A donor in a parabolic well

The confinement has ω_z = 0.5. In effective atomic units and without spin, H = ½p² + 0.125z² − 1/r. Enclose E, the lowest level with L_z = m = 1 and even parity under z → −z, in the 3D continuum.

Bounds, including intermediate ones, are rounded outwards (lower ones down, upper ones up), and each ε up to which W ≥ 0 is proved is rounded down. Gaps and percentages come from the printed numbers.

Expanded, H = H₀ − 1/r with H₀ = ½p² + 0.125z². Its spectrum in the sector starts at E₀ = 0.5·0.5 = 0.25.

Dropping the harmonic terms leaves the Coulomb level n = 2, so E ≥ −1/8. Giving 0.36p² to the attraction puts its level n = 2 at −0.125/0.72. Then H₀ − 0.36p² starts at 0.25·√0.28 ≥ 0.1322. Together, E ≥ −0.0415. From above, the trial function r e^(−λr) with nℓ = 2p has ⟨H⟩ = 0.5λ² − 0.5λ + 0.1875/λ², and λ = 0.94 gives E ≤ 0.1841.

To prove E ≥ ε, show that H − ε has no negative eigenvalue. For a share t of the kinetic energy, write H − ε = [t(p² + λ²)/2 − 1/r] + W. The bracket is diagonal in the Sturmians, which are Coulomb functions with the common exponent λ and ⟨1/r⟩ = 1. Its entries are tλn − 1, with n = radial nodes + ℓ + 1, so only the first few are negative. If W ≥ 0, then W ≥ WP(PWP)⁻¹PW for any projector P (Aronszajn), and with P on a few Sturmians that leaves a finite matrix. For one function φ, with w = ⟨s, Wφ⟩ on each Sturmian s, the determinant changes sign, so that one negative eigenvalue is lifted, if ⟨φ, Wφ⟩ + Σw²/(tλn − 1) < 0. Sturmians left out of a table have w = 0.

Take t = 0.34, λ = 1.1 and ε = −0.006. Then H₀ − 0.17p² starts at 0.25·√0.66 ≥ 0.20310. That is at least ε + tλ²/2 = 0.1997, so W ≥ 0. For the single Sturmian φ with nℓ = 2p,
  Wφ = [1.452/r − 0.599 + 0.125z²]φ.
The table has each operator's element between s and φ at λ = 1. By scaling, w is their sum with the weights −0.599/1.1 ≈ −0.544545 and 0.125/1.1³ ≈ 0.0939144, plus 1.452 for s = φ.
s (nℓ) | overlap | z² | w | tλn − 1 | w²/(tλn − 1)
2p | 2 | 3 | 0.64465 | −0.252 | −1.6491
3p | −1 | −9/2 | 0.12193 | 0.122 | 0.12186
4p | 0 | 9√10/10 | 0.26729 | 0.496 | 0.14404
4f | 0 | 8√15/5 | 0.58197 | 0.496 | 0.68284
5p | 0 | −3√5/10 | −0.063000 | 0.87 | 0.00456
5f | 0 | −2√30/5 | −0.20576 | 0.87 | 0.048663
The last column and ⟨φ, Wφ⟩ = 0.64465 add up to −0.0025 < 0. That lifts the bracket's only negative entry, so E ≥ −0.006.

Now P takes all Sturmians with n ≤ N. The upper bound is Rayleigh–Ritz's in the same shells, with its own λ, and both are checked in interval arithmetic.
N | functions | λ | t | lower | upper | gap/binding | seconds, given λ
2 | 1 | 1.1 | 0.34 | −0.006 | 0.19 | 1.1 | 0.02
3 | 2 | 0.85 | 0.46 | 0.015 | 0.166 | 0.82 | 0.009
4 | 4 | 1.2 | 0.25 | 0.027 | 0.094 | 0.36 | 0.02
6 | 9 | 1.5 | 0.16 | 0.047 | 0.0745 | 0.15 | 0.01
8 | 16 | 1.5 | 0.15 | 0.0594 | 0.0693 | 0.054 | 0.02
11 | 30 | 1.5 | 0.148 | 0.0641 | 0.06716 | 0.017 | 0.02
15 | 56 | 1.5 | 0.146 | 0.06601 | 0.066423 | 0.0022 | 0.03
21 | 110 | 2 | 0.086 | 0.066306 | 0.0663349 | 1.6e-4 | 0.04
29 | 210 | 2 | 0.086 | 0.06633027 | 0.066330944 | 3.7e-6 | 0.1
41 | 420 | 2 | 0.086 | 0.0663308705 | 0.0663308745 | 2.2e-8 | 0.6
The binding energy obeys 0.1836691255 ≤ E₀ − E ≤ 0.1836691295, and relative gaps use its lower end. The earlier lower bounds fall short of the best upper one by 104% (free atom), 59% (shared kinetic energy) and 39% (one-function projection). For a host like InP (mass 0.08, permittivity 12.5) the energy unit is 13.9 meV, so this level lies about 2.55 meV below E₀.

Keeping only the lowest angular momenta, at N = 21 and the same λ, with t searched afresh:
max ℓ | its weight in ψ at N = 41 (uncertified) | lower | upper
1 | 0.8430 | −0.05 | 0.161
3 | 0.1250 | 0.021 | 0.091
5 | 0.0247 | 0.047 | 0.0738
7 | 0.0055 | 0.0589 | 0.0688
9 | 0.0013 | 0.0635 | 0.06714

At N = 21 and λ = 2, a small t leaves more Sturmians with tλn < 1, and a large t makes W ≥ 0 fail sooner:
t | 1/(tλ) | W ≥ 0 is proved up to ε = | lower
0.009 | 55.6 | 0.2308 | none found
0.02 | 25.0 | 0.2074 | none found
0.05 | 10.0 | 0.1436 | 0.066235
0.086 | 5.81 | 0.0670 | 0.066306
0.17 | 2.94 | −0.1123 | −0.113

The best Ritz function's moments (uncertified), with the first trial's in brackets, are ⟨1/r⟩ ≈ 0.332 (0.470), ⟨x² + y²⟩ ≈ 15.9 (6.79) and ⟨z²⟩ ≈ 0.930 (1.70).

Other levels, bounded the same way:
sector | level | lower | upper | level − E ≥ | ≤
m = 0, even in z | 1 | −0.41156 | −0.41155 | −0.47790 | −0.47788
m = 0, odd in z | 1 | 0.39816 | 0.39817 | 0.33182 | 0.33184
m = 1, odd in z | 1 | 0.59893 | 0.59895 | 0.53259 | 0.53262

The sector's lowest level of H + gz² is concave in g, and its slope is the mean ⟨z²⟩. So the chords between lower bounds at ±g and E ≤ 0.0663308745 enclose that mean.
g | lower at g | lower at −g | mean ≥ | ≤
0.04 | 0.1011709581 | 0.0259005972 | 0.87 | 1.02
0.004 | 0.0700252873 | 0.0625821547 | 0.923 | 0.938
0.0004 | 0.0667027155 | 0.0659584827 | 0.9296 | 0.9310